From density inequalities to an energy bound: Ce¹⁶⁺

Ce¹⁶⁺ (molybdenum-like cerium) has 42 electrons and a fixed nucleus, with H = Σᵢ(−½∇ᵢ² − 58/rᵢ) + W (continuum, nonrelativistic, atomic units), where W sums 1/rᵢⱼ over 861 pairs. A state with density ρ has kinetic energy T ≥ K∫ρ^(5/3) with K = 2.235 (Lieb–Thirring, with Frank, Hundertmark, Jex and Nam's constant), and ⟨W⟩ ≥ D(ρ) − C∫ρ^(4/3) with C = 1.68 (Lieb–Oxford), where D is the Hartree energy. Use them to bound Ce¹⁶⁺'s lowest energy E.

Bounds are rounded outwards (lower ones down, upper ones up). Gaps and percentages come from the printed numbers.

The Hartree–Fock determinant [Kr] 4d⁶ ⁵D gives E ≤ −8476. It has T = 8477 against K∫ρ^(5/3) = 6254, and a repulsion 188 below its Hartree energy against the allowance C∫ρ^(4/3) = 407 (ρ spherically averaged). So Lieb–Thirring gives away 2223, or 26% of T, and Lieb–Oxford 219.

Without W, Lieb–Thirring gives E ≥ −1.471 × 58² × 42^(1/3) ≥ −17201, where the exact shells give −58²(2/2 + 8/8 + 18/18 + 14/32) ≥ −11564. To keep W, use D(ρ) ≥ ∫Vρ − D(σ), which drops D(ρ − σ) ≥ 0. Here σ is a sum of Gaussians of charges q and radii a, with the potential V = Σq erf(r/a)/r. Then E ≥ 42μ − D(σ) + ∫min[Kρ^(5/3) − Cρ^(4/3) − (58/r − V + μ)ρ], minimized over ρ at each point. With (q, a) = (0.7, 0.0074), (4, 0.035), (13, 0.11), (24.1, 0.31) and μ = −21, E ≥ −13307. That is still 1743 below the bare shells.

Instead, apply Lieb–Thirring only to a share ε of T, just to tame the concave term, and keep the rest exact. As f(ρ) = εKρ^(5/3) − Cρ^(4/3) ≥ −C²ρ/(4εK), that costs about εT + 42C²/(4εK) = 8477ε + 13.3/ε, which suggests ε ≈ 0.040. The full bound is best at ε = 0.038, which leaves 42 electrons in h = −0.481∇² − 58/r + V − C²/(0.152K), a shift of about 8.31. Then (q, a) = (1.3, 0.015), (5.8, 0.062), (17, 0.19), (17.8, 0.53) gives D(σ) ≤ 2801.62 (the unrounded sum of self-energies near 44.9, 216, 607, 238 and cross terms near 133, 131, 49.2, 557, 218, 606) and, per electron, the lower bounds 1s² −1462.79, 2s² −242.20, 2p⁶ −229.42, 3s² −67.05, 3p⁶ −61.69, 3d¹⁰ −51.87, 4s² −28.62, 4p⁶ −26.61, 4d⁶ −23.10, so E ≥ −6164.94 − 2801.62 ≥ −8967.

A better line under f is a tangent to its convex envelope g, taken at the local value of σ: f(ρ) ≥ g(σ) + g′(σ)(ρ − σ). For ε = 0.054, g = f above ρ = (C/(2εK))³ = 337, where the determinant has about 10 electrons. Now h = −0.473∇² − 58/r + V + g′(σ), with (q, a) = (0.18, 0.0079), (1.2, 0.018), (5.8, 0.064), (17.2, 0.19), (17.7, 0.53). The tables give its terms at a few radii (adding V's parts as rounded), and then its filled levels beside the unscreened ones.

r | σ | V | g′(σ)
0.02 | 14900 | 9 + 53 + 99 + 102 + 38 = 301 | 66.7
0.05 | 2620 | 4 + 24 + 85 + 100 + 38 = 251 | 7.35
0.1 | 708 | 2 + 12 + 56 + 93 + 37 = 200 | −3.99
0.2 | 167 | 0.9 + 6.0 + 29.0 + 74.3 + 36.0 = 146.2 | −5.85
0.5 | 9.21 | 0.4 + 2.4 + 11.6 + 34.4 + 29.0 = 77.8 | −5.85
1 | 0.607 | 0.2 + 1.2 + 5.8 + 17.2 + 17.6 = 42.0 | −5.85
2 | under 0.001 | 0.09 + 0.60 + 2.90 + 8.60 + 8.85 = 21.04 | −5.85

subshell | electrons | −58²/(1.892n²) | determinant's orbital energy | level ≥
1s | 2 | −1778 | −1436 | −1406.89
2s | 2 | −445 | −238 | −235.71
2p | 6 | −445 | −226 | −224.79
3s | 2 | −198 | −62.7 | −63.96
3p | 6 | −198 | −57.2 | −59.09
3d | 10 | −198 | −47.1 | −49.96
4s | 2 | −111 | −22.3 | −25.99
4p | 6 | −111 | −20.0 | −24.10
4d | 6 | −111 | −16.3 | −20.72

With D(σ) ≤ 2830.01 (the unrounded sum of self-energies near 1.64, 31.9, 210, 621, 236 and cross terms near 12.4, 18.3, 18.4, 6.78, 118, 122, 45.2, 561, 217, 610) and ∫[σg′(σ) − g(σ)] ≤ 117.68, E ≥ −5936.90 − 2830.01 − 117.68 ≥ −8885. Other shares, with σ refitted, give:

ε | constant shift: E ≥ | tangent: E ≥ | gain
0.01 | −9700 | −9700 | none
0.03 | −8989 | −8957 | 32
0.1 | −9344 | −8949 | 395
0.2 | −10429 | −9189 | 1240

Evaluating each step in the determinant splits the gap (uncertified):

step | constant, ε = 0.038 | tangent, ε = 0.054
Lieb–Oxford | 219 | 219
Lieb–Thirring on εT | 84 | 120
replacing f by a line | 179 | 63
D(ρ − σ) | 1 | 1
the rest (orbital relaxation, mesh and rounding) | 8 | 6

The pointwise, constant and tangent bounds miss the determinant by 57%, 5.8% and 4.8% of its energy. In the last, Lieb–Oxford causes 54% of the gap. The bound −8885 closes 87% of the bare shells' gap. Onsager's smearing, which needs no share of T, gives the best bound, E ≥ −8654. The pointwise, constant and tangent bounds took 0.5, 0.9 and 5 seconds, but the constant one started from the σ of Onsager's bound, which took 3.